Sturmian bounds for LiH₁₀¹²⁺ as a centred octahedron with a larger concentric tetrahedron

Nucleus 1 (charge 3) is at the origin; nuclei 2–7 (charge 1) are 0.8 from the origin along ±x, ±y and ±z; nuclei 8–11 (charge 1) are 1.2 from the origin along (1,1,1), (1,−1,−1), (−1,1,−1) and (−1,−1,1). They are held fixed. An electron in ℝ³, at distances r₁, …, r₁₁ from them, has H = −½Δ − 3/r₁ − 1/r₂ − … − 1/r₁₁ in atomic units. We enclose its ground energy E.

Bounds are rounded outwards (lower ones down, upper ones up), and the ratios Mv/v up for E's lower bound and down for its upper one. Gaps and percentages of −E come from the printed bounds.

The point group Td makes the sites within {2–7} and {8–11} equivalent. The table gives the distances Rᵢⱼ, the potential of the other charges Zⱼ, and ⟨H⟩ (rounded up) in each nucleus's own 1s orbital. Distances, overlaps and matrices are shown rounded, but used unrounded.
site | to 1 | to 2–7 | to 8–11 | Σ Zⱼ/Rᵢⱼ | 1s energy
1 | – | 0.8 (×6) | 1.2 (×4) | 10.8 | −15.1
2 | 0.8 | 1.13 (×4), 1.6 | 0.986 (×2), 1.79 (×2) | 11.1 | −8.69
8 | 1.2 | 0.986 (×3), 1.79 (×3) | 1.96 (×3) | 8.75 | −7.69
Site 1 gives E ≤ −15.1, and merging all 13 units of charge gives E ≥ −84.5.

In the inner product of −½Δ + k²/2, k/rᵢ = Σₙ Pᵢₙ/n, where Pᵢₙ projects on the n² Sturmians of shell n about site i (hydrogen orbitals, all with exponent k). So H ≥ −k²/2 exactly when K = Σ ZᵢPᵢₙ/n is at most k (Birman–Schwinger). Past shell N, replacing 1/n by 1/(N+1) raises K and gives a lower bound on E, while replacing it by 0 gives an upper bound. As Σₙ Pᵢₙ = 1, either leaves a finite matrix.

For N = 1, K ≤ 6.5 + ½Σ ZᵢPᵢ₁, and that sum's nonzero eigenvalues are those of Mᵢⱼ = S(Rᵢⱼ)Zⱼ, with the overlap S(R) = (1+kR)e^(−kR). For a positive v, the top one lies between the least and greatest (Mv)ᵢ/vᵢ (Collatz–Wielandt). At k = 8.1, S(0.8) = 0.011, S(0.986) = 0.0031, S(1.13) = 0.0011, S(1.2) = 0.00064 and the rest are under 0.0005. Here are M, with its columns summed over equivalent sites, and a v:
M | 1 | 2–7 | 8–11 | v | Mv/v
1 | 3 | 0.069 | 0.003 | 1 | 3.072
2 | 0.034 | 1.004 | 0.006 | 1 | 1.045
8 | 0.002 | 0.009 | 1.000 | 1 | 1.012
So K ≤ 6.5 + 3.072/2 ≤ 8.1, and E ≥ −32.805.
For the upper bound, K ≥ Σ ZᵢPᵢ₁. At k = 3.5, S(0.8) = 0.231, S(0.986) = 0.141, S(1.13) = 0.095, S(1.2) = 0.078, S(1.6) = 0.024, S(1.79) = 0.014 and S(1.96) = 0.0083. Here are M, with its columns summed over equivalent sites, and a v:
M | 1 | 2–7 | 8–11 | v | Mv/v
1 | 3 | 1.386 | 0.312 | 15 | 3.503
2 | 0.693 | 1.403 | 0.311 | 5 | 3.606
8 | 0.234 | 0.466 | 1.025 | 2 | 3.943
So K reaches 3.503 ≥ 3.5, and E ≤ −6.125.

More shells, with k tuned, give these bounds in interval arithmetic. Only functions invariant under Td are needed, as the ground state is positive.
N | functions | tail 13/(N+1) | lower | upper | gap/(−E) | time
1 | 3 | 13/2 | −32.1 | −6.1 | 171% | 20 ms
2 | 8 | 13/3 | −20.4 | −9.1 | 74% | 20 ms
3 | 16 | 13/4 | −16.7 | −11.9 | 32% | 10 ms
4 | 29 | 13/5 | −15.8 | −13.7 | 14% | 20 ms
6 | 72 | 13/7 | −15.34 | −14.96 | 2.5% | 20 ms
8 | 144 | 13/9 | −15.27 | −15.10 | 1.1% | 30 ms
12 | 403 | 1 | −15.220 | −15.166 | 0.36% | 0.1 s
16 | 866 | 13/17 | −15.209 | −15.184 | 0.16% | 1.0 s
20 | 1591 | 13/21 | −15.205 | −15.190 | 0.099% | 3.2 s
From N = 12 to 20 the gap falls like N^−2.5. The upper bound passes site 1's −15.1 by N = 12. An uncertified Ritz calculation in 482 Gaussians gives −15.199.

A cut only misprices the weight beyond it. Here, uncertified, are the N = 20 trial state's weights ⟨Pᵢₙ⟩ in percent, the Gaussians' ⟨1/rᵢ⟩ = −∂E/∂Zᵢ, and the same derivative of the N = 2 lower bound.
site | n=1 | 2 | 3 | 4 | 5 | 6 | n>6 | ⟨1/rᵢ⟩ | at N=2
1 | 73.2 | 23.7 | 2.9 | 0.1 | 0.1 | <0.1 | <0.1 | 3.17 | 6.06
2 | 3.2 | 17.3 | 37.8 | 28.8 | 6.5 | 2.1 | 4.3 | 1.24 | 2.08
8 | 0.2 | 2.6 | 13.1 | 30.2 | 29.9 | 11.9 | 12.1 | 0.834 | 2.03
So ⟨−½Δ⟩ ≈ −15.20 + 3×3.17 + 6×1.24 + 4×0.834 ≈ 5.1. Cutting only some sites from 16 shells to 2 drops the lower bound from −15.21 to −17.25 for {8–11} (13% of −E), −16.69 for {2–7} (9.7%) and −15.22 for {1} (0.066%).

Taking one nucleus away, with the others fixed, releases its repulsion less the rise in E:
removed | N | new E | repulsion lost | net energy released
1 | 16 | [−8.5243, −8.5225] | 32.5 | [25.817, 25.835]
2 | 10 | [−14.032, −13.947] | [11.059, 11.060] | [9.80, 9.91]
8 | 11 | [−14.398, −14.337] | [8.754, 8.755] | [7.886, 7.963]
Losing nucleus 1 provably releases most among these.